A Peierls distortion of the Hubbard model on the trimerized chain at n = 1

Spin-½ electrons move on an infinite one-dimensional lattice with sites A, B and C in each cell. Each cell's bonds, with the far end's cell offset in brackets, are of two types:
  α (in trimers): A–B, B–C, with t = 1
  β (between trimers): C–A(1), with t = 0.8
Each site has two bonds.

  H = −Σ_bonds t T_ij + Σ_sites (U/2) q_i²,

with T_ij = Σ_σ (c†_iσ c_jσ + h.c.) and q_i = n_i − 1. Here U = 16. There is n = 1 electron per site, and e is the ground-state energy per site. A static distortion multiplies t by 1 + u on A–B, and by 1 − u on B–C, at an elastic cost Ku² per site, with |u| ≤ 1. For which K does the minimum of Φ = e(u) + Ku² provably lie at u ≠ 0, and where?

Bounds on e, Φ and |u| are rounded outwards (lower ones down, upper ones up), and the limits on K down. Gaps come from the printed numbers.

Lower bounds come from Anderson's argument. In a symmetry-averaged state equivalent terms have equal means, so one cell of H has the same mean as any cluster operator h with the same total coefficient for each type of term. That mean is at least the lowest level of h over all particle numbers. The equivalent sites are A ~ C. At u ≠ 0 only the symmetries that keep the distortion count, so some types split. The coefficients are optimized on the sites A0 B0 C0 A1, and then on A0 B0 C0 A1 B1 C1 A2, there with T_ij and S_i·S_j allowed on further pairs (S_i the spin at i), in 3 s a point. Sites are named by position, so B1 is site B of cell 1. Upper bounds are from matrix-product states of bond dimension up to 56. The gap between the two is given relative to the energy 0.1514 that the undistorted trial state gains over uncorrelated sites, filled at random so as to minimize just the on-site terms. These have energy 0.

At u = 0, with sites numbered from 1 as listed, the coefficients on four sites round to
  h = −0.56 T_12 − 1.44 T_23 − 0.8 T_34 + 0.48 q_1² + 15.58 q_3² − 0.06 q_4² + 8 q_2².
With 0, 1, 2, … electrons the lowest levels are about 24.00, 8.12, −0.01, −0.500, −0.498, −0.500, −0.01, 8.12, 24.00. The proved minimum gives e ≥ −0.5001/3 = −0.1667. A separate certificate, not shown, has less rounded coefficients, and its own minimum over all particle numbers gives −0.1661.

At u = 0.5, the coefficients on four sites round to
  h = −1.5 T_12 − 0.5 T_23 − 0.8 T_34 + 7.63 q_1² + 0.37 q_4² + 8 q_2² + 8 q_3².
The levels are about 24.00, 14.57, 6.45, −0.29, −0.869, −0.29, 6.45, 14.57, 24.00. The proved minimum gives e ≥ −0.8688/3 = −0.2896.

The table's other lower bounds, including all those on 7 sites, come from separate certificates that are not shown. Unless stated otherwise, what follows uses the better lower bound in each row.
u | lower bound, 4 sites | lower bound, 7 sites | upper bound | gap
0 | −0.1661 | −0.1541 | −0.1514 | 1.8%
0.1 | −0.2180 | −0.1568 | – | –
0.2 | −0.1744 | −0.1636 | −0.1608 | 1.8%
0.3 | −0.2500 | −0.1744 | −0.1721 | 1.5%
0.4 | −0.2690 | −0.1888 | −0.1871 | 1.1%
0.5 | −0.2896 | −0.2063 | −0.2052 | 0.73%
0.6 | −0.3118 | −0.2266 | −0.2259 | 0.46%
0.8 | −0.3607 | −0.2743 | −0.2740 | 0.20%
1 | −0.4163 | −0.3299 | – | –

The lattice distorts if some trial state has Φ below the lower bound at u = 0:
  u = 0.2: (−0.1541 + 0.1608)/0.2² proves it for K < 0.167
  u = 0.3: (−0.1541 + 0.1721)/0.3² proves it for K < 0.200
  u = 0.4: (−0.1541 + 0.1871)/0.4² proves it for K < 0.206
  u = 0.5: (−0.1541 + 0.2052)/0.5² proves it for K < 0.204
  u = 0.6: (−0.1541 + 0.2259)/0.6² proves it for K < 0.199
  u = 0.8: (−0.1541 + 0.2740)/0.8² proves it for K < 0.187
So u ≠ 0 for every K < 0.206. The bound from four sites would reach K < 0.168. If the trial energy at u = 0 were exact, the limit would be 0.235.

A symmetry reverses u, and e is concave in u since H is linear in it. So between grid points e lies above the chords of the lower bounds. At K = 0.17 the best trial state has Φ ≤ −0.2740 + 0.17 × 0.8² ≤ −0.1652.
range of u | slope of the chord | Φ is at least | verdict
0 to 0.1 | −0.027 | −0.1552 | excluded
0.1 to 0.2 | −0.068 | −0.1568 | excluded
0.2 to 0.3 | −0.108 | −0.1591 | excluded
0.3 to 0.4 | −0.144 | −0.1616 | excluded
0.4 to 0.5 | −0.175 | −0.1638 | excluded
0.5 to 0.6 | −0.203 | −0.1655 | possible
0.6 to 0.8 | −0.2385 | −0.1672 | possible
0.8 to 1 | −0.278 | −0.1656 | possible
Solving for the crossings, and rounding outwards, leaves 0.56 ≤ |u| ≤ 0.87.

At K = 0.11, u = 0.8 gives Φ ≤ −0.2036, which leaves 0.79 ≤ |u| ≤ 1. At K = 0.3, u = 0 gives Φ ≤ −0.1514, which leaves |u| ≤ 0.22. At K = 1, u = 0 gives Φ ≤ −0.1514, which leaves |u| ≤ 0.07.